Raising a lower bound for paired electrons, a few operators at a time: 6 electrons in 5 orbitals of sulfine

Sulfine (CH₂OS, SMILES C=S=O). Bond lengths in Å: C–S 1.63; S–O 1.46. We keep 6 electrons in 5 localized RHF/def2-SVP orbitals, and freeze the other 26. Filled in the mean field: 1 = σ(S–O), 2 = p(O), 3 = π(C–S). Empty: 4 = π*(C–S–O), 5 = σ*(S–O).

We keep only the states in which every orbital is empty or holds a pair (seniority zero), so that each orbital is a pseudospin. Let b_p remove the pair from orbital p, and n_p = b_p†b_p. Operators on different orbitals commute, b_p b_p = 0 and b_p b_p† = 1 − n_p. Then H = Σ ε_p n_p + Σ_(p<q) [V_pq n_p n_q + K_pq (b_p†b_q + b_q†b_p)], where ε is the energy of a pair, V the repulsion of two pairs and K the exchange integral. It is defined by these rounded values, in millihartree, and any others are zero.
ε1 = −6644, ε2 = −4975, ε3 = −3688, ε4 = −3395, ε5 = −4021
V12 = 2311, V13 = 1289, V14 = 1448, V15 = 2231, V23 = 1059, V24 = 1195, V25 = 1988, V34 = 1352, V35 = 1295, V45 = 1397
K12 = 65, K13 = 8, K14 = 9, K15 = 147, K23 = 17, K24 = 75, K25 = 26, K34 = 109, K35 = 12, K45 = 17

E₀ is the lowest energy of this H for 3 pairs. Leaving out states can only raise the energy, so a lower bound for this H is not one for the whole active space. ⟨H⟩ is linear in the moments, the expectation values of normal-ordered products. As H is real, we can take the state to be real, so that a product and its adjoint have the same moment. Minimizing ⟨H⟩ over all values of the moments that meet a chosen set of necessary conditions is a semidefinite program, and gives a lower bound (the moment or sum-of-squares hierarchy, or bootstrap).

The conditions that we impose are:
- Products of occupations have the moments of some probability distribution over determinants with 3 pairs. Any other moment has the box bounds ±0.5.
- The square O†O has ⟨O†O⟩ ≥ 0 for every real combination O of the operators in a chosen basis, so that their moment matrix ⟨A†B⟩ is positive semidefinite. The basis can hold products of b, b† and n on up to two orbitals. The matrix has a block for each change in the number of pairs: b (with nb), b† (with nb†), b†b (with 1, n and nn), bb and b†b†. A moment enters the program when it first appears in H or in a condition, so a larger basis can bring new unknowns. So we test a candidate on the known part of its matrix, leaving out the operators whose products with it are new moments.

This H is small enough to diagonalize, so we do that first. To make a trial state, we take the main kets of the exact lowest state, and optimize and round their amplitudes. This trial state, which we don't normalize, gives an upper bound. Its kets list the orbitals that hold a pair.
ψ = 200|1 2 3⟩ − 35|1 2 4⟩ − 14|1 3 4⟩ − 13|2 3 5⟩ − 4|1 3 5⟩ + 2|2 4 5⟩ + |3 4 5⟩
Its energy is U ≈ −10682.085, and its correlation energy, counted from its first ket, is 34. The orbitals hold 1.99, 1.99, 1.94, 0.07 and 0.01 electrons. By the gap we mean U minus the lower bound, and by a gain or loss a rise or fall of the lower bound. We also use E₀ to judge our progress and decide when to stop.

We start with an empty basis. The bound is then −11133.

At each step we look for single operators or small groups that would rule out the current minimizer, and shortlist them, mainly by cheap estimates that use ψ. We try each candidate by solving again, and keep the one that raises the bound most per operator. Those that we show or work through are picked afterwards: the winner, and a sample that favours large gains and violations. Choices are made before rounding, and ties or very near ties are broken arbitrarily. Gains, losses and computed bounds follow from the rounded gaps, so a very small gain or loss shows as zero. Moments, matrix entries, weights and other diagnostics are each rounded from unrounded values, so they can disagree in the last digits, or show as zero when small. Numbers are computed in floating point unless they are called proved. Proved bounds are rounded outwards, and the windows between them come from the printed numbers, as do percentages. By the minimizer we mean the optimal moments, taken near their analytic centre if they aren't unique.

In tables, O combines the new operators, and perhaps some already in the basis, so that its square has a negative average at the minimizer.

Steps 1 and 2, showing only what we keep:
step | gap | add | O | ⟨O†O⟩ | in ψ | gain
1 | 451 | b1†, b2†, b5† | b1† + b2† + 0.6 b5† | −1.8 | 0.27 | 228
2 | 223.2 | b3†, b4† | b2† + b3† + 0.6 b4† | −1.8 | 0.12 | 209.6

The dual solution is a certificate: it writes ⟨H⟩ as the bound plus nonnegative terms, such as weighted squares. A term's slack is its value in ψ, so the slacks add up to the gap and show where the bound, or ψ, falls short. In a tight certificate, an operator's square can therefore have a large weight only if the operator nearly annihilates ψ. A certificate's split into squares isn't unique, so squares that we quote in different places can come from different splits.

Step 3. The gap is 13.60. We try 22 candidates, and show 8.
Terms with most slack, taking at most one from each block: 26(0.5 + ⟨b4†b5⟩) has 12.9.
add | O | ⟨O†O⟩ | in ψ | gain
1, n4, b4†b5 | b4†b5 + 0.8 n4 + 0.3 | −1.0 | 0.14 | 12.81
1, b4†b5, b5†b4 | b4†b5 + 0.9 b5†b4 + 0.7 | −0.81 | 0.53 | 11.54
1, b5†b4, n5 | b5†b4 + 0.9 n5 + 0.3 | −1.1 | 0.13 | 12.74
n4, b4†b5 | n4 + b4†b5 | −1.0 | 0.04 | 12.81
b5†b4, n5 | b5†b4 + n5 | −1.0 | 0.04 | 12.74
b4, b5 | b4 + b5 | −1.0 | 0.04 | 12.73
n4b5†, n5b4† | n4b5† + n5b4† | −1.0 | 0.04 | 12.81
n5b4† | n5b4† + 0.4 b5† | −0.24 | 0.16 | 11.25
We keep n5b4†.

Step 4. The gap is 2.351. We try 22 candidates.
As a check, we then solve for each operator not yet in block b†, with these gains: n1b2† → 0.000; n2b1† → 0.000; n1b3† → 0.000; n3b1† → 0.000; n1b4† → 0.216; n4b1† → 0.216; n1b5† → 0.000; n5b1† → 0.000; n2b3† → 0.000; n3b2† → 0.000; n2b4† → 0.092; n4b2† → 0.345; n2b5† → 0.000; n5b2† → 0.318; n3b4† → 0.000; n4b3† → 0.000; n3b5† → 0.000; n5b3† → 0.000; n4b5† → 1.557.
The best of these is also the best of our candidates. We keep n4b5†.

Step 5. The gap is 0.794. We try 22 candidates.
The off-diagonal moments that lower the minimizer's energy most, relative to ψ, are ⟨b3†b5⟩ = −0.017 (0.000 in ψ; coefficient 24 in ⟨H⟩, counting every term with this moment), ⟨b1†b5⟩ = −0.0655 (−0.0645 in ψ; coefficient 294 in ⟨H⟩), ⟨b4†b5⟩ = −0.006 (0.001 in ψ; coefficient 34 in ⟨H⟩) and ⟨b3†b4⟩ = −0.1696 (−0.1688 in ψ; coefficient 218 in ⟨H⟩).
As a check, we then solve for each operator not yet in block b†, with these gains: n1b2† → 0.000; n2b1† → 0.000; n1b3† → 0.000; n3b1† → 0.000; n1b4† → 0.000; n4b1† → 0.153; n1b5† → 0.040; n5b1† → 0.142; n2b3† → 0.000; n3b2† → 0.000; n2b4† → 0.004; n4b2† → 0.003; n2b5† → 0.001; n5b2† → 0.003; n3b4† → 0.000; n4b3† → 0.113; n3b5† → 0.001; n5b3† → 0.013.
The best of these is also the best of our candidates. We keep n4b1†.

Step 6. The gap is 0.641. We try 22 candidates, and show 8.
Terms with most slack: the square of b3† + 0.59 b2† + 0.55 n5b4† + 0.39 n4b1† + … with weight 101 has 0.40.
The minimizer has ⟨b4†b5⟩ = −0.012 (0.001 in ψ; coefficient 34 in ⟨H⟩). For A = n5, B = b5†b4 and C = b5†b2,
⟨A†A⟩ = ⟨n5⟩ = 0.0039
⟨A†B⟩ = ⟨b4†b5⟩ = −0.0118, ⟨B†B⟩ = ⟨n4⟩ − ⟨n4n5⟩ = 0.036
⟨A†C⟩ = ⟨b2†b5⟩ = −0.020, ⟨B†C⟩ = ⟨b2†b4⟩ − ⟨n5b2†b4⟩ = −0.067, ⟨C†C⟩ = ⟨n2⟩ − ⟨n2n5⟩ = 0.99
So O = A + 0.4B + 0.05C has ⟨O†O⟩ = −0.0020, against 0.0090 in ψ.
Adding b5†b2, b5†b4 and n5 gains 0.067.
Other candidates:
add | O | ⟨O†O⟩ | in ψ | gain
b4†b1, n4, b4†b5 | b4†b5 + 0.3 n4 + 0.06 b4†b1 | −0.0039 | 0.0043 | 0.235
b4†b3, n4, b4†b5 | b4†b5 + 0.9 n4 + 0.2 b4†b3 | −0.018 | 0.012 | 0.257
b3, b4, b5 | b5 + 0.9 b4 + 0.2 b3 | −0.018 | 0.013 | 0.256
b4, n1b4, n5b1 | n5b1 − 0.7 b4 + 0.7 n1b4 | −0.0010 | 0.00058 | 0.163
n1b4† | n4b1† − 0.7 n5b4† + 0.6 b4† − 0.6 n1b4† | −0.00089 | 0.00048 | 0.177
n5b2† | n5b2† + 0.02 b5† | −0.00040 | 0.000038 | 0.021
b1b5, b4b5 | b1b5 − b4b5 | −0.0015 | 0.00070 | 0.044
We keep n1b4†. To see why n1b4† and b4† go together, note that n1b4†|1 2 3⟩ = b4†|1 2 3⟩. So this ket of ψ is annihilated by n1b4† − b4†. Its square averages to 0.004 in ψ, against 1.0 for n1b4† alone. The new certificate has n1b4† in the square of n4b1† + 0.45 b4† − 0.45 n5b4† − 0.45 n1b4†, with weight 366.

Step 7. The gap is 0.464. We try 22 candidates.
Off the diagonal, the energy is lowered most by ⟨b3†b5⟩ = −0.017 (0.000 in ψ; coefficient 24 in ⟨H⟩), ⟨b4†b5⟩ = −0.009 (0.001 in ψ; coefficient 34 in ⟨H⟩), ⟨b3†b4⟩ = −0.1703 (−0.1688 in ψ; coefficient 218 in ⟨H⟩) and ⟨b2†b5⟩ = −0.0202 (−0.0192 in ψ; coefficient 52 in ⟨H⟩).
As a check, we then solve for each operator not yet in block b†, with these gains: n1b2† → 0.002; n2b1† → 0.000; n1b3† → 0.004; n3b1† → 0.000; n1b5† → 0.039; n5b1† → 0.005; n2b3† → 0.000; n3b2† → 0.000; n2b4† → 0.003; n4b2† → 0.002; n2b5† → 0.000; n5b2† → 0.002; n3b4† → 0.000; n4b3† → 0.114; n3b5† → 0.001; n5b3† → 0.020.
The best of these is also the best of our candidates. We keep n4b3†.

Step 8. The gap is 0.350. We try 22 candidates, and show 8.
Terms with most slack: the square of n4b1† + 0.78 b2† + 0.63 n5b4† + 0.55 n4b3† + … with weight 160 has 0.19.
The minimizer has ⟨b4†b5⟩ = −0.009 (0.001 in ψ; coefficient 34 in ⟨H⟩). For A = b1†b4†, B = b1†b5† and C = b4†b5†,
⟨A†A⟩ = 1 − ⟨n1⟩ − ⟨n4⟩ + ⟨n1n4⟩ = 0.0038
⟨A†B⟩ = ⟨b4†b5⟩ − ⟨n1b4†b5⟩ = −0.0044, ⟨B†B⟩ = 1 − ⟨n1⟩ − ⟨n5⟩ + ⟨n1n5⟩ = 0.0001
⟨A†C⟩ = ⟨b1†b5⟩ − ⟨n4b1†b5⟩ = −0.061, ⟨B†C⟩ = ⟨b1†b4⟩ − ⟨n5b1†b4⟩ = −0.001, ⟨C†C⟩ = 1 − ⟨n4⟩ − ⟨n5⟩ + ⟨n4n5⟩ = 0.96
So O = A + B + 0.1C has ⟨O†O⟩ = −0.0077, against 0.0012 in ψ.
Adding b1†b4†, b1†b5† and b4†b5† gains 0.059.
Other candidates:
add | O | ⟨O†O⟩ | in ψ | gain
n1, b1†b4, b1†b5 | b1†b4 + b1†b5 + 0.1 n1 | −0.0076 | 0.0013 | 0.064
b4†b1, n4, b4†b5 | b4†b5 + 0.2 n4 + 0.06 b4†b1 | −0.0015 | 0.0023 | 0.058
b4†b3, n4, b4†b5 | n4 + b4†b5 + 0.2 b4†b3 | −0.011 | 0.012 | 0.051
b3, b4, b5 | b4 + b5 + 0.2 b3 | −0.010 | 0.013 | 0.050
b4, b5, n1b4 | b4 − 0.9 n1b4 + 0.8 b5 | −0.0044 | 0.0036 | 0.039
n1b5† | b5† − n1b5† + 0.7 n5b4† | −0.0038 | 0.0022 | 0.039
b1†b4†, b1†b5† | b1†b5† + 0.7 b1†b4† | −0.0042 | 0.0020 | 0.039
We keep n1b5†. Note that n1b5†|1 2 3⟩ = b5†|1 2 3⟩. So this ket of ψ is annihilated by n1b5† − b5†. Its square averages to 0 in ψ, against 1.0 for n1b5† alone. The new certificate has n1b5† in the square of n4b1† − 0.52 b5† + 0.52 n1b5† + 0.18 n1b4† + …, with weight 278.

Step 9. The gap is 0.311. We try 22 candidates, and show 13.
(a) The minimizer has ⟨n1b4†b5⟩ = −0.0051 (0.001 in ψ; coefficient 0 in ⟨H⟩), ⟨n3⟩ = 0.97, ⟨n4⟩ = 0.035, ⟨n1n5⟩ = 0.0007, ⟨b3†b4⟩ = −0.171 and ⟨n1b3†b5⟩ = −0.007. For O = n1b5 + 0.7 b4 + 0.1 b3,
⟨O†O⟩ = ⟨n1n5⟩ + 0.49⟨n4⟩ + 0.01⟨n3⟩ + 1.4⟨n1b4†b5⟩ + 0.2⟨n1b3†b5⟩ + 0.14⟨b3†b4⟩ = 0.0007 + 0.0172 + 0.0097 − 0.0071 − 0.0014 − 0.0239 = −0.0048, against 0.0051 in ψ.
Adding b3, b4 and n1b5 gains 0.085.
(b) The minimizer has ⟨n1b4†b5⟩ = −0.005 (0.001 in ψ; coefficient 0 in ⟨H⟩). For A = n1n5, B = b5†b4 and C = b5†b3,
⟨A†A⟩ = ⟨n1n5⟩ = 0.0007
⟨A†B⟩ = ⟨n1b4†b5⟩ = −0.0051, ⟨B†B⟩ = ⟨n4⟩ − ⟨n4n5⟩ = 0.035
⟨A†C⟩ = ⟨n1b3†b5⟩ = −0.007, ⟨B†C⟩ = ⟨b3†b4⟩ − ⟨n5b3†b4⟩ = −0.170, ⟨C†C⟩ = ⟨n3⟩ − ⟨n3n5⟩ = 0.97
So O = A + 0.7B + 0.1C has ⟨O†O⟩ = −0.0048, against 0.0051 in ψ.
Adding b5†b3, b5†b4 and n1n5 gains 0.086.
(c) The minimizer has ⟨n1n5⟩ = 0.0007 (0.0004 in ψ). For A = n5b1† and B = n1b5†,
⟨A†A⟩ = ⟨n5⟩ − ⟨n1n5⟩ = 0.00380
⟨A†B⟩ = ⟨b1†b5⟩ = −0.0628, ⟨B†B⟩ = ⟨n1⟩ − ⟨n1n5⟩ = 0.995
So O = A + 0.06B has ⟨O†O⟩ = −0.00015, against 0.000025 in ψ.
Adding n5b1† would bring in the new moments ⟨n5b1†b2⟩, ⟨n5b1†b3⟩ and ⟨n4n5b1†b3⟩. It gains 0.022.
Gains from other candidates: the constant, b1†b4 and b1†b5 → 0.024; the constant and b1†b5 → 0.016; n1, b1†b4 and b1†b5 → 0.025; n1 and b1†b5 → 0.020; b5†b2, b5†b4 and n1n5 → 0.052; b2, b4 and n1b5 → 0.051; b4, n1b2 and n1b5 → 0.051; n1b3, n1b4 and n1b5 → 0.085; b1b2, b1b4 and b1b5 → 0.051; b1b3, b1b4 and b1b5 → 0.085.
We keep b5†b3, b5†b4 and n1n5.

Step 10. The gap is 0.225. We try 22 candidates, and show 8.
Terms with most slack: the square of n1n5 + 0.23 b5†b4 + 0.05 b5†b3 with weight 59 has 0.08; the square of b3† − 0.89 n4b3† + 0.65 n4b1† − 0.54 b1† + … with weight 1097 has 0.06.
(a) The minimizer has ⟨n5⟩ = 0.0041 (0.0046 in ψ). For A = n5b1†, B = b1† and C = n1b5†,
⟨A†A⟩ = ⟨n5⟩ − ⟨n1n5⟩ = 0.00381
⟨A†B⟩ = ⟨n5⟩ − ⟨n1n5⟩ = 0.00381, ⟨B†B⟩ = 1 − ⟨n1⟩ = 0.0040
⟨A†C⟩ = ⟨b1†b5⟩ = −0.0628, ⟨B†C⟩ = ⟨b1†b5⟩ = −0.0628, ⟨C†C⟩ = ⟨n1⟩ − ⟨n1n5⟩ = 0.996
So O = A + 0.6B + 0.1C has ⟨O†O⟩ = −0.00031, against 0.000019 in ψ.
Adding n5b1† would bring in the new moments ⟨n5b1†b2⟩, ⟨n5b1†b3⟩ and ⟨n4n5b1†b3⟩. It gains 0.022.
(b) The minimizer has ⟨n1n4⟩ = 0.0348 (0.0341 in ψ) and ⟨n3n4⟩ = 0.00504 (0.00473 in ψ). For A = n4b3†, B = b3†, C = n1b3† and D = b4†,
⟨A†A⟩ = ⟨n4⟩ − ⟨n3n4⟩ = 0.02993
⟨A†B⟩ = ⟨n4⟩ − ⟨n3n4⟩ = 0.029926, ⟨B†B⟩ = 1 − ⟨n3⟩ = 0.02996
⟨A†C⟩ = ⟨n1n4⟩ − ⟨n1n3n4⟩ = 0.029926, ⟨B†C⟩ = ⟨n1⟩ − ⟨n1n3⟩ = 0.029957, ⟨C†C⟩ = ⟨n1⟩ − ⟨n1n3⟩ = 0.02996
⟨A†D⟩ = ⟨b3†b4⟩ = −0.16992, ⟨B†D⟩ = ⟨b3†b4⟩ = −0.16992, ⟨C†D⟩ = ⟨n1b3†b4⟩ = −0.16926, ⟨D†D⟩ = 1 − ⟨n4⟩ = 0.9650
So O = A + 0.9B − 0.8C + 0.2D has ⟨O†O⟩ = −0.00016, against 0.00010 in ψ.
Adding n1b3† would bring in the new moments ⟨n1b2†b3⟩ and ⟨n1n5b3†b4⟩. It gains 0.010.
Gains from other candidates: n1 and b1†b5 → 0.022; n4n5 → 0.005; b1, b5 and n1b5 → 0.022; n5b2† → 0.002; n5b3† → 0.001; b1†b4†, b1†b5† and b4†b5† → 0.021.
We keep n5b1†.

Step 11. The gap is 0.203. We try 22 candidates, and show 9.
Slack in each block or other part of the certificate, leaving out any that rounds to zero: determinants 0.020, b†b 0.075, b† 0.108.
add | O | ⟨O†O⟩ | in ψ | gain
b5†b1, n5, n4n5 | n5 − 0.4 n4n5 + 0.26 b5†b4 + 0.06 b5†b1 + 0.05 b5†b3 | −0.00022 | 0.0015 | 0.009
b5†b2 | n1n5 + 0.02 b5†b2 | −0.00016 | 0.000012 | 0.012
n4n5 | n1n5 − 0.5 n4n5 + 0.2 b5†b4 + 0.04 b5†b3 | −0.00013 | 0.0012 | 0.005
b2, n1b5, n4b5 | n1b5 − 0.4 n4b5 + 0.02 b2 | −0.00029 | 0.000033 | 0.012
n1b2†, n4b2† | n1b2† − n4b2† + 0.02 b5† | −0.00042 | 0.000038 | 0.019
n1b3† | n1b3† + 0.2 n1b4† + 0.14 b3† + 0.007 n1b5† | −0.000025 | 0.000070 | 0.001
n4b2† | b2† − n4b2† + 0.02 b5† | −0.00042 | 0.000014 | 0.014
n5b2† | n5b2† + 0.02 n1b5† | −0.00019 | 0.000038 | 0.002
b1†b4†, b2†b4† | b2†b4† − 0.3 b1†b4† | −0.00043 | <0.000001 | 0.014
We keep n4b2†.

Step 12. The gap is 0.189. We try 22 candidates.
As a check, we then solve for each operator not yet in block b†b, with these gains: the constant → 0.000; n1 → 0.000; b1†b2 → 0.000; b1†b3 → 0.000; b1†b4 → 0.000; b1†b5 → 0.000; b2†b1 → 0.000; n2 → 0.000; b2†b3 → 0.000; b2†b4 → 0.000; b2†b5 → 0.000; b3†b1 → 0.000; b3†b2 → 0.000; n3 → 0.000; b3†b4 → 0.000; b3†b5 → 0.000; b4†b1 → 0.000; b4†b2 → 0.000; b4†b3 → 0.000; n4 → 0.000; b4†b5 → 0.000; b5†b1 → 0.000; b5†b2 → 0.010; n5 → 0.000; n1n2 → 0.000; n1n3 → 0.000; n1n4 → 0.000; n2n3 → 0.000; n2n4 → 0.000; n2n5 → 0.000; n3n4 → 0.000; n3n5 → 0.000; n4n5 → 0.000.
And for each not yet in block b†: n1b2† → 0.005; n2b1† → 0.000; n1b3† → 0.001; n3b1† → 0.000; n2b3† → 0.000; n3b2† → 0.000; n2b4† → 0.000; n2b5† → 0.000; n5b2† → 0.000; n3b4† → 0.000; n3b5† → 0.000; n5b3† → 0.000.
The best of these is also the best of our candidates. We keep b5†b2. Note that n1n5|1 3 5⟩ = b5†b2|1 2 3⟩. These kets have amplitudes −4 and 200 in ψ, so they cancel in n1n5 + 0.02 b5†b2. Its square averages to 0.000012 in ψ, against 0.00038 for n1n5 alone. The new certificate has b5†b2 in the square of n1n5 + 0.23 b5†b4 + 0.04 b5†b3 + 0.015 b5†b2, with weight 58.

With 17 operators added, the bound is −10682.264 and the gap is 0.179. We stop here, because little is left to gain in this way.

Gains from completing one block: b†b → 0.084; b → 0.084; b† → 0.080; bb → 0.072; b†b† → 0.073.
Putting every allowed operator into the basis would leave a gap of 0.095.

For a proof in whole numbers, we take the conditions that we chose, and leave out operators or split blocks wherever that loses little. We then search for whole numbers near their sum-of-squares certificate for 20⟨H⟩, by lattice reduction and simulated annealing. Each Gram matrix Z below is given by its lower triangle. It is positive semidefinite, since in Gaussian elimination every pivot is positive, and so Σ Z_AB ⟨A†B⟩ ≥ 0.

n1n5: 1101
b5†b4: 259 72
b5†b3: 56 14 3
Pivots: 1101, 11, 0.09

b1†: 116723
n4b1†: −91062 91107
n5b1†: −70432 44747 70420
n4b2†: −1247 2589 0 41807
n4b3†: −140 306 0 647 40554
b3†: 160 −166 0 −378 −28383 28372
b2†: 1300 −1342 0 −21163 −269 340 21115
b5†: 5041 −5038 −2128 −538 −193 240 520 11311
n1b5†: −2121 2146 2148 0 0 −56 0 −11132 11150
b4†: −47 227 0 1487 2166 0 13 10 −16 487
n4b5†: −5903 5859 2936 1035 411 −218 −497 −294 98 79 408
n5b4†: −66 −29 95 0 0 14 0 244 −243 1 7 27
Pivots: 116723, 20065, 22734, 41663, 40542, 8506, 10363, 11016, 0.02, 0.22, 4.4, 1.4

Subtract the averages of all these from 20⟨H⟩. For example, these coefficients of 20⟨H⟩ split as follows:
⟨b1†b2⟩: 2600 = 2600 (b†)
⟨b1†b4⟩: 360 = 360 (b†)
⟨b1†b5⟩: 5880 = 5880 (b†)
⟨b2†b3⟩: 680 = 680 (b†)
⟨b2†b4⟩: 3000 = 3000 (b†)
⟨b2†b5⟩: 1040 = 1040 (b†)
⟨b3†b4⟩: 4360 = 28 (b†b) + 4332 (b†)
⟨b4†b5⟩: 680 = 680 (b†)
The part of the remainder that has only occupations is −178008 − 5043⟨n1⟩ − 78385⟨n2⟩ − 45391⟨n3⟩ + 40443⟨n4⟩ + 1306⟨n5⟩ + 46220⟨n1n2⟩ + 25780⟨n1n3⟩ − 62253⟨n1n4⟩ − 38039⟨n1n5⟩ + 21180⟨n2n3⟩ + 23381⟨n2n4⟩ + 39760⟨n2n5⟩ + 10828⟨n3n4⟩ + 25903⟨n3n5⟩ − 61633⟨n4n5⟩ + 89690⟨n1n4n5⟩.
Its lowest values on determinants are −213647 on n1n2n3, −213645 on n1n2n4, −213644 on n1n3n4, −213635 on n2n3n5, −213537 on n1n4n5 and −213492 on n1n3n5.
Every other moment cancels.
So E₀ ≥ −213647/20. The computed bound was −10682.264, so this shorter proof gives up 0.086.

With the trial state, we have proved −10682.350 ≤ E₀ ≤ −10682.085, a window of 0.265, or 0.78% of ψ's correlation energy. Our earlier diagonalization gave E₀ ≈ −10682.180, so the lower bound is off by 0.170 and the upper by 0.095.